Free energy of the three-state Potts antiferromagnet on a two-dimensional net with coordination 4 and 6

The infinite net has sites A, B and C in each cell (x,y). The bonds are A–B, A–B(−1,0), A–C, A–C(0,−1), B–C, B–C(0,−1), C–C(0,1) and their translates, where a bare letter means cell 0. Each site has one of the colours a, b, c, and δᵢⱼ is 1 for equal colours and 0 otherwise. The Boltzmann weight has a factor (2/5)^δᵢⱼ for each bond. Z sums these weights on a box of N sites with free boundaries. Bound p = lim (ln Z)/N, which is −βf per site.

Bounds are rounded outwards (lower ones down, upper ones up). Gaps and percentages come from the printed numbers.

The best product state found is uniform. By Gibbs–Bogoliubov, p is at least any state's entropy plus its mean log weight, here ln 3 + (7/9) ln(2/5), so p ≥ 0.3859.

Order the sites by y, then x, then letter, and write the weight as a product of one factor W per site, which depends on that site and on a few earlier ones, its shield. Summing over the last site turns its W into a number R(shield), and so on backwards, so each site multiplies Z by between min R and max R. Moving a positive factor from some sites in one W to their translates in another leaves p unchanged, and can make R more even. Each site is numbered 0, and its shield 1, 2, … is the first k of its list, but always includes those before the semicolon, with which it interacts.
A: B(−1,0), C(0,−1); C(1,−1), C(−1,0), C(2,−1), C(−2,0), C(3,−1), C(−3,0)
B: A, C(0,−1); C(1,−1), C(−1,0), C(2,−1), C(−2,0), C(3,−1), C(−3,0)
C: B, A, C(0,−1); C(−1,0), C(1,−1), C(−2,0), C(2,−1), C(−3,0)
Shield states are listed up to permuting the colours.

With nothing moved, only the sites that interact with site 0 matter.
A: W = (2/5)^(δ₀₁ + δ₀₂), so R(aa) = 4/25 + 2 = 54/25, R(ab) = 2×2/5 + 1 = 9/5.
B: W = (2/5)^(δ₀₁ + δ₀₂), so R(aa) = 4/25 + 2 = 54/25, R(ab) = 2×2/5 + 1 = 9/5.
C: W = (2/5)^(δ₀₁ + δ₀₂ + δ₀₃), so R(aaa) = 8/125 + 2 = 258/125, R(aab) = R(aba) = R(abb) = 4/25 + 2/5 + 1 = 39/25, R(abc) = 3×2/5 = 6/5.
Hence 9/5 × 9/5 × 6/5 ≤ e^(3p) ≤ 54/25 × 54/25 × 258/125, and 0.452 ≤ p ≤ 0.755.

At k = 2, move factors from 1,2 of B to 0,2 of A; 2,3 of C to 0,2 of A; 1,2 of C to 0,1 of B and 1,3 of C to 0,2 of B.
A: W = (2/5)^(δ₀₁ + δ₀₂) · (8/7)^δ₀₂ · (6/5)^δ₀₂, so R(aa) = 192/875 + 2 = 1942/875, R(ab) = 2/5 + 96/175 + 1 = 341/175.
B: W = (2/5)^(δ₀₁ + δ₀₂) · (7/8)^δ₁₂ · (6/5)^(δ₀₁ + δ₀₂), so R(aa) = 0.202 + 2×0.875 = 1.952, R(ab) = 2×0.480 + 1 = 1.960.
C: W = (2/5)^(δ₀₁ + δ₀₂ + δ₀₃) · (5/6)^(δ₁₂ + δ₁₃ + δ₂₃), so R(aaa) = 1/27 + 2×125/216 = 43/36, R(aab) = R(aba) = R(abb) = 2/15 + 1/3 + 5/6 = 13/10, R(abc) = 3×2/5 = 6/5.
Hence, rounding outwards, 341/175 × 1.951 × 43/36 ≤ e^(3p) ≤ 1942/875 × 1.960 × 13/10, and 0.504 ≤ p ≤ 0.578.

At k = 3, move factors from 1,2 of A to 0,3 of B; 1,2 of B to 0,2 of A; 1,3 of B to 0,3 of A; 2,3 of C to 0,2 of A; 1,2 of C to 0,1 of B and 1,3 of C to 0,2 of B.
A: W = (2/5)^(δ₀₁ + δ₀₂) · (7/8)^δ₁₂ · (9/8)^δ₀₂ · (65/66)^δ₀₃ · (6/5)^δ₀₂, so R(aaa) = 0.186 + 2×0.875 = 1.936, R(aab) = 0.189 + 0.862 + 0.875 = 1.926, R(aba) = 0.394 + 0.540 + 1 = 1.934, R(abb) = 0.400 + 0.532 + 1 = 1.932, R(abc) = 0.400 + 0.540 + 0.985 = 1.925.
B: W = (2/5)^(δ₀₁ + δ₀₂) · (8/7)^δ₀₃ · (8/9)^δ₁₂ · (66/65)^δ₁₃ · (6/5)^(δ₀₁ + δ₀₂), so R(aaa) = 0.2377 + 2×0.9026 ≈ 2.043, R(aab) = 0.205 + 1.016 + 0.889 = 2.110, R(aba) = 0.5570 + 0.4874 + 1.0154 ≈ 2.060, R(abb) = 0.480 + 0.549 + 1 = 2.029, R(abc) = 2×0.480 + 1.143 = 2.103.
C: W = (2/5)^(δ₀₁ + δ₀₂ + δ₀₃) · (5/6)^(δ₁₂ + δ₁₃ + δ₂₃), so R(aaa) = 1/27 + 2×125/216 = 43/36, R(aab) = R(aba) = R(abb) = 2/15 + 1/3 + 5/6 = 13/10, R(abc) = 3×2/5 = 6/5.
Hence, rounding outwards, 1.924 × 2.028 × 43/36 ≤ e^(3p) ≤ 1.937 × 2.110 × 13/10, and 0.513 ≤ p ≤ 0.557.

Next, arbitrary moved factors are optimized for each side separately, the lower one by a local search. The upper bound is then the Markov entropy decomposition, which replaces the entropy per site by that of a site given its shield. Gaps are relative to Δ = p − 0.3859, the gain over uniformly random states, which is 0.152 at the midpoint of the best bounds.
k | shield states | p ≥ | p ≤ | gap/Δ | time
2 | 9 | 0.523 | 0.566 | 28% | 0.07 s
3 | 15 | 0.5328 | 0.5411 | 5.5% | 0.07 s
4 | 42 | 0.5368 | 0.5397 | 1.9% | 0.09 s
5 | 123 | 0.53763 | 0.53811 | 0.32% | 0.1 s
6 | 366 | 0.53782 | 0.53803 | 0.14% | 0.2 s
7 | 1,095 | 0.537889 | 0.537917 | 0.018% | 1 s
8 | 3,282 | 0.537898 | 0.537912 | 0.0092% | 15 s

Adding C(3,−1) for A, C(3,−1) for B and C(2,−1) for C at k = 7 divides the gap by 7.5, while adding C(−3,0) for A, C(−3,0) for B and C(−3,0) for C at k = 8 removes 50% of it. The Bethe approximation, 0.5779, lies 26% of Δ above the best upper bound. At k = 6, the upper bound is 0.755 with nothing moved, no better with one-site factors, 0.54142 with pairs, 0.53804 with triples and 0.53803 with four-site factors, as with all factors.

The local distribution that attains the k = 8 upper bound has, uncertified, ⟨δᵢⱼ⟩ = 0.212, against 0.333 in the product state. With the weight (2/5)^(δᵢⱼ) changed to w^(δᵢⱼ), w = 80/201 gives p ≤ 0.535445 and w = 201/500 gives p ≤ 0.540384. As p is convex in ln w, with slope (7/3)⟨δᵢⱼ⟩, chords to p ≥ 0.537898 prove 0.2107 ≤ ⟨δᵢⱼ⟩ ≤ 0.2137, averaged over bonds. For the entropy s = p − (7/3)⟨δᵢⱼ⟩ ln(2/5) that means 0.9883 ≤ s ≤ 0.9949, out of ln 3 = 1.099.